Casimir inequalities for the spin-1 Heisenberg diamond chain

Each cell n ∈ ℤ has spins aₙ, bₙ and cₙ of length 1 (ħ = 1), and

H = Σₙ [4 (aₙ·bₙ + aₙ·cₙ + bₙ·aₙ₊₁ + cₙ·aₙ₊₁) + 3 bₙ·cₙ].

Bound the ground-state energy per cell, e, in exact rationals by adding angular momenta.

Bounds and percentage ranges are rounded outwards (lower ends down, upper ends up), but a fraction's decimal after ≈ is rounded to the nearest. The gap and percentages come from the printed bounds.

Averaged over n, let x = ⟨aₙ·bₙ + aₙ·cₙ + bₙ·aₙ₊₁ + cₙ·aₙ₊₁⟩/4 and y = ⟨bₙ·cₙ⟩, so that e = 16x + 3y. A block here is two groups of spins, with one coupling inside each and one between them. The pairs in a group of total length A add up to [A(A + 1) − Σs(s + 1)]/2, and groups of lengths A ≥ B have a scalar product in [−B(A + 1), AB]. A block's lowest level, averaged over its images under the lattice's symmetries, is a linear inequality on the means, and a linear program combines these.

Single bonds give x ≥ −2 and y ≥ −2, so e ≥ −32 − 6 = −38.

Blocks of three spins:
- a₁·(b₁ + c₁) ≥ −1×(2 + 1), so x ≥ −3/2 (the last optimum had −2).
- With b₁ + c₁ of length 0, 1 or 2, 2 a₁·(b₁ + c₁) + b₁·c₁ is at least 0 − 2 = −2, −4 − 1 = −5 or −6 + 1 = −5, so 4x + y ≥ −5 (was −10).
Then e = 4x + 3(4x + y) ≥ −6 − 15 = −21. An optimal point is x = −3/2, y = 1.

Blocks of four spins:
- a₂·(b₁ + c₁ + b₂) ≥ −1×(3 + 1), so x ≥ −4/3 (was −3/2).
- With b₁ + c₁ of length 0, 1 or 2, 2 (a₁ + a₂)·(b₁ + c₁) + 3 b₁·c₁ is at least 0 − 6 = −6, −6 − 3 = −9 or −12 + 3 = −9, so 8x + 3y ≥ −9.
Then e = 8x + (8x + 3y) ≥ −32/3 − 9 = −59/3 ≈ −19.6667. An optimal point is x = −4/3, y = 5/9.

Blocks of five spins:
- a₂·(b₁ + c₁ + b₂ + c₂) ≥ −1×(4 + 1), so x ≥ −5/4 (was −4/3).
Then e = 8x + (8x + 3y) ≥ −10 − 9 = −19. An optimal point is x = −5/4, y = 1/3. Such blocks of six gain nothing in x and y alone.

Bring in the uncoupled p = ⟨bₙ·cₙ₊₁ + cₙ·bₙ₊₁⟩/2 and q = ⟨bₙ·bₙ₊₁ + cₙ·cₙ₊₁⟩/2, which must cancel in the end:
- With b₁ + c₁ + b₂ + c₂ of length 0, 1, 2, 3 or 4, 4 a₂·(b₁ + c₁ + b₂ + c₂) + b₁·c₁ + b₁·b₂ + b₁·c₂ + c₁·b₂ + c₁·c₂ + b₂·c₂ is at least −4, −11, −13, −14 or −14, so 8x + y + p + q ≥ −7.
- With b₁ + c₁ and b₂ + c₂ of lengths (0, 0), (0, 1), (0, 2), (1, 0), (1, 1), (1, 2), (2, 0), (2, 1) or (2, 2), −3 (b₁ + c₁)·(b₂ + c₂) + b₁·c₁ + 3 b₂·c₂ is at least −8, −5, 1, −7, −7, −4, −5, −8 or −8, so 2y − 3p − 3q ≥ −4.
Then e = (8/5)x + (9/5)(8x + y + p + q) + (3/5)(2y − 3p − 3q) ≥ −2 − 63/5 − 12/5 = −17. An optimal point is x = −5/4, y = 1, p = 1, q = 1.

All two-group blocks of up to six among seven consecutive spins (ordered a₁, b₁, c₁, a₂, …), with 9 unknowns, stay at −17. The uncoupled p and q were picked with hindsight, by trying subsets of the means in this program's certificate.

From above, take products of blocks in which two groups at full length are coupled to their least total spin. The projection theorem gives the moments, and a bond between blocks has their product. Periods of 1, 2 and 3 cells were searched.
- Single spins, repeated every cell: point a₁ up and b₁, c₁ down. Then x = −1 and y = 1, so e ≤ −13.
- Pairs: nothing lower was found.
- Up to five spins, repeated every two cells: couple b₁ + c₁ + b₂ + c₂ (spin 4) with a₂ to total spin 3, pointing down, so that, for example, ⟨b₁·a₂⟩ = −5/4, ⟨bᶻ₁⟩ = −15/16 and ⟨aᶻ₂⟩ = 3/4; point a₁ up. Then x = (−4×15/16 − 4×5/4)/8 = −35/32 and y = 1, so e ≤ −29/2 = −14.5.

Numerically, weighted clusters of 8 spins certify e ≥ −16.778 (0.2 s for the best cluster tried), and a matrix-product state of bond dimension 32 certifies e ≤ −16.575 (0.7 s). The gap between the rational bounds −17 and −29/2 is 2.50, about 15% of |e| ≈ 16.575. By the numerical bounds, the rational lower bound's own error is 8 to 17% of that gap.

The matrix-product state has x = −1.2235, y = 1.0000, p = 0.9166 and q = 0.9166 (uncertified). Its excess over −17, which includes its own error, is the sum of each inequality's slack times its multiplier:

inequality | slack | multiplier | product
x ≥ −5/4 | 0.0265 | 8/5 | 0.0424
8x + y + p + q ≥ −7 | 0.0452 | 9/5 | 0.0814
2y − 3p − 3q ≥ −4 | 0.5004 | 3/5 | 0.3002

These products, from the rounded means, add up to 0.4240.

With coupling J on the y bonds, e = 16x + Jy. Keep to coupled pairs. Other blocks then matter too:
- With b₁ + c₁ of length 0, 1 or 2, (a₁ + a₂)·(b₁ + c₁) + 3 b₁·c₁ is at least 0 − 6 = −6, −3 − 3 = −6 or −6 + 3 = −3, so 4x + 3y ≥ −6.

J | optimal x, y | e ≥
0 to 6 | −5/4, 1/3 | −20 + (1/3)J
6 to 12 | −3/4, −1 | −12 − J
12 to 16 | 0, −2 | −2J